The curvature of the energy in N for hard-core bosons on a graph of five sites and five bonds

The bonds ⟨ij⟩ are 1–2, 2–3, 2–4, 3–4, 4–5. N bosons, at most one to a site, have H = Σ [V nᵢnⱼ − t(bᵢ†bⱼ + bⱼ†bᵢ)]. With E(N) the lowest eigenvalue, is G = E(N + 1) + E(N − 1) − 2E(N) positive?
  (a) N = 3; t = 1; V = 8
  (b) N = 3; t = 1 on 1–2, 4–5 and 3 elsewhere; V = 8 on 2–3, 3–4 and 4 elsewhere

Bounds are rounded outwards (lower ones down, upper ones up). Percentages come from the rounded numbers as printed.

(a) Take N = 2. No off-diagonal element is positive, so by Perron–Frobenius some ground state is nonnegative and has every symmetry. Up to the site permutation (1 5)(2 4), the amplitudes (with their weights) are ψ₁ on 11000 (2), ψ₂ on 10100 (2), ψ₃ on 10010 (2), ψ₄ on 10001 (1), ψ₅ on 01100 (2), ψ₆ on 01010 (1). The weight w counts the configurations that share an amplitude. H is symmetric for the squared norm Σ wψ², and ⟨H⟩ = Σ wψ(Hψ)/Σ wψ². On the amplitudes, H acts as
  (Hψ)₁ = 8ψ₁ − ψ₂ − ψ₃
  (Hψ)₂ = −ψ₁ − ψ₃ − ψ₅
  (Hψ)₃ = −ψ₁ − ψ₂ − ψ₄ − ψ₆
  (Hψ)₄ = −2ψ₃
  (Hψ)₅ = −ψ₂ + 7ψ₅ − ψ₆
  (Hψ)₆ = −2ψ₃ − 2ψ₅ + 8ψ₆
For any positive ψ, the lowest level is a weighted average of the entry-by-entry ratios Hψ/ψ, as the overlap of ψ with that nonnegative ground state shows. So the least ratio is a lower bound (Barta), while ⟨H⟩ is an upper bound. ψ = (6, 23, 36, 36, 4, 8) gives Hψ = (−11, −46, −73, −72, −3, −16), with ratios of about −1.83, −2, −2.03, −2, −0.75, −2. The least gives E(2) ≥ −73/36 ≥ −2.0278, and ⟨H⟩ = (−132 − 2116 − 5256 − 2592 − 24 − 128)/(72 + 1058 + 2592 + 1296 + 32 + 64) = −5124/2557 ≤ −2.0039.

Take N = 3. The amplitudes (with their weights) are ψ₁ on 11100 (2), ψ₂ on 11010 (2), ψ₃ on 11001 (2), ψ₄ on 10110 (2), ψ₅ on 10101 (1), ψ₆ on 01110 (1). Now
  (Hψ)₁ = 16ψ₁ − ψ₂ − ψ₄
  (Hψ)₂ = −ψ₁ + 16ψ₂ − ψ₃ − ψ₄
  (Hψ)₃ = −ψ₂ + 7ψ₃ − ψ₅
  (Hψ)₄ = −ψ₁ − ψ₂ + 8ψ₄ − ψ₅ − ψ₆
  (Hψ)₅ = −2ψ₃ − 2ψ₄
  (Hψ)₆ = −2ψ₄ + 24ψ₆
ψ = (1, 1, 4, 4, 29, 1) gives Hψ = (11, 7, −2, 0, −16, 16), with ratios of about 11, 7, −0.5, 0, −0.55, 16. The least gives E(3) ≥ −16/29 ≥ −0.5518, and ⟨H⟩ = (22 + 14 − 16 − 464 + 16)/(2 + 2 + 32 + 32 + 841 + 1) = −214/455 ≤ −0.4703.

Take N = 4. The amplitudes (with their weights) are ψ₁ on 11110 (2), ψ₂ on 11101 (2), ψ₃ on 11011 (1). Now
  (Hψ)₁ = 32ψ₁ − ψ₂
  (Hψ)₂ = −ψ₁ + 15ψ₂ − ψ₃
  (Hψ)₃ = −2ψ₂ + 24ψ₃
ψ = (2, 32, 7) gives Hψ = (32, 471, 104), with ratios of about 16, 14.72, 14.86. The least gives E(4) ≥ 471/32 ≥ 14.7187, and ⟨H⟩ = (128 + 30144 + 728)/(8 + 2048 + 49) = 6200/421 ≤ 14.7269.

Hence G ≥ 14.7187 − 2.0278 − 2·(−0.4703) = 13.6315 and G ≤ 14.7269 − 2.0039 − 2·(−0.5518) = 13.8266, a range of 1.4% of the uncertified numerical value 13.748. So G > 0, and at any chemical potential μ strictly between 1.5575 and 15.189, E − μN is lower at N = 3 than at 2 or 4.

(b) Take N = 2. Up to the site permutation (1 5)(2 4), the amplitudes (with their weights) are ψ₁ on 11000 (2), ψ₂ on 10100 (2), ψ₃ on 10010 (2), ψ₄ on 10001 (1), ψ₅ on 01100 (2), ψ₆ on 01010 (1). Now
  (Hψ)₁ = 4ψ₁ − 3ψ₂ − 3ψ₃
  (Hψ)₂ = −3ψ₁ − 3ψ₃ − ψ₅
  (Hψ)₃ = −3ψ₁ − 3ψ₂ − ψ₄ − ψ₆
  (Hψ)₄ = −2ψ₃
  (Hψ)₅ = −ψ₂ + 5ψ₅ − 3ψ₆
  (Hψ)₆ = −2ψ₃ − 6ψ₅ + 4ψ₆
ψ = (21, 32, 34, 13, 7, 12) gives Hψ = (−114, −172, −184, −68, −33, −62), with ratios of about −5.43, −5.375, −5.41, −5.23, −4.71, −5.17. The least gives E(2) ≥ −38/7 ≥ −5.4286, and ⟨H⟩ = (−4788 − 11008 − 12512 − 884 − 462 − 744)/(882 + 2048 + 2312 + 169 + 98 + 144) ≤ −5.3773.

Take N = 3. The amplitudes (with their weights) are ψ₁ on 11100 (2), ψ₂ on 11010 (2), ψ₃ on 11001 (2), ψ₄ on 10110 (2), ψ₅ on 10101 (1), ψ₆ on 01110 (1). Now
  (Hψ)₁ = 12ψ₁ − 3ψ₂ − 3ψ₄
  (Hψ)₂ = −3ψ₁ + 8ψ₂ − ψ₃ − 3ψ₄
  (Hψ)₃ = −ψ₂ + ψ₃ − 3ψ₅
  (Hψ)₄ = −3ψ₁ − 3ψ₂ + 8ψ₄ − ψ₅ − ψ₆
  (Hψ)₅ = −6ψ₃ − 2ψ₄
  (Hψ)₆ = −2ψ₄ + 20ψ₆
ψ = (2, 3, 18, 4, 29, 1) gives Hψ = (3, −12, −72, −13, −116, 12), with ratios 1.5, −4, −4, −3.25, −4, 12. The least gives E(3) ≥ −4, and ⟨H⟩ = (12 − 72 − 2592 − 104 − 3364 + 12)/(8 + 18 + 648 + 32 + 841 + 1) = −509/129 ≤ −3.9457.

Take N = 4. The amplitudes (with their weights) are ψ₁ on 11110 (2), ψ₂ on 11101 (2), ψ₃ on 11011 (1). Now
  (Hψ)₁ = 24ψ₁ − ψ₂
  (Hψ)₂ = −ψ₁ + 9ψ₂ − 3ψ₃
  (Hψ)₃ = −6ψ₂ + 12ψ₃
ψ = (1, 18, 18) gives Hψ = (6, 107, 108), with ratios of about 6, 5.94, 6. The least gives E(4) ≥ 107/18 ≥ 5.9444, and ⟨H⟩ = (12 + 3852 + 1944)/(2 + 648 + 324) = 2904/487 ≤ 5.9631.

Hence G ≥ 5.9444 − 5.4286 − 2·(−3.9457) = 8.4072 and G ≤ 5.9631 − 5.3773 − 2·(−4) = 8.5858, a range of 2.1% of the numerical value 8.519. So G > 0, and at any chemical potential μ strictly between 1.4829 and 9.8901, E − μN is lower at N = 3 than at 2 or 4.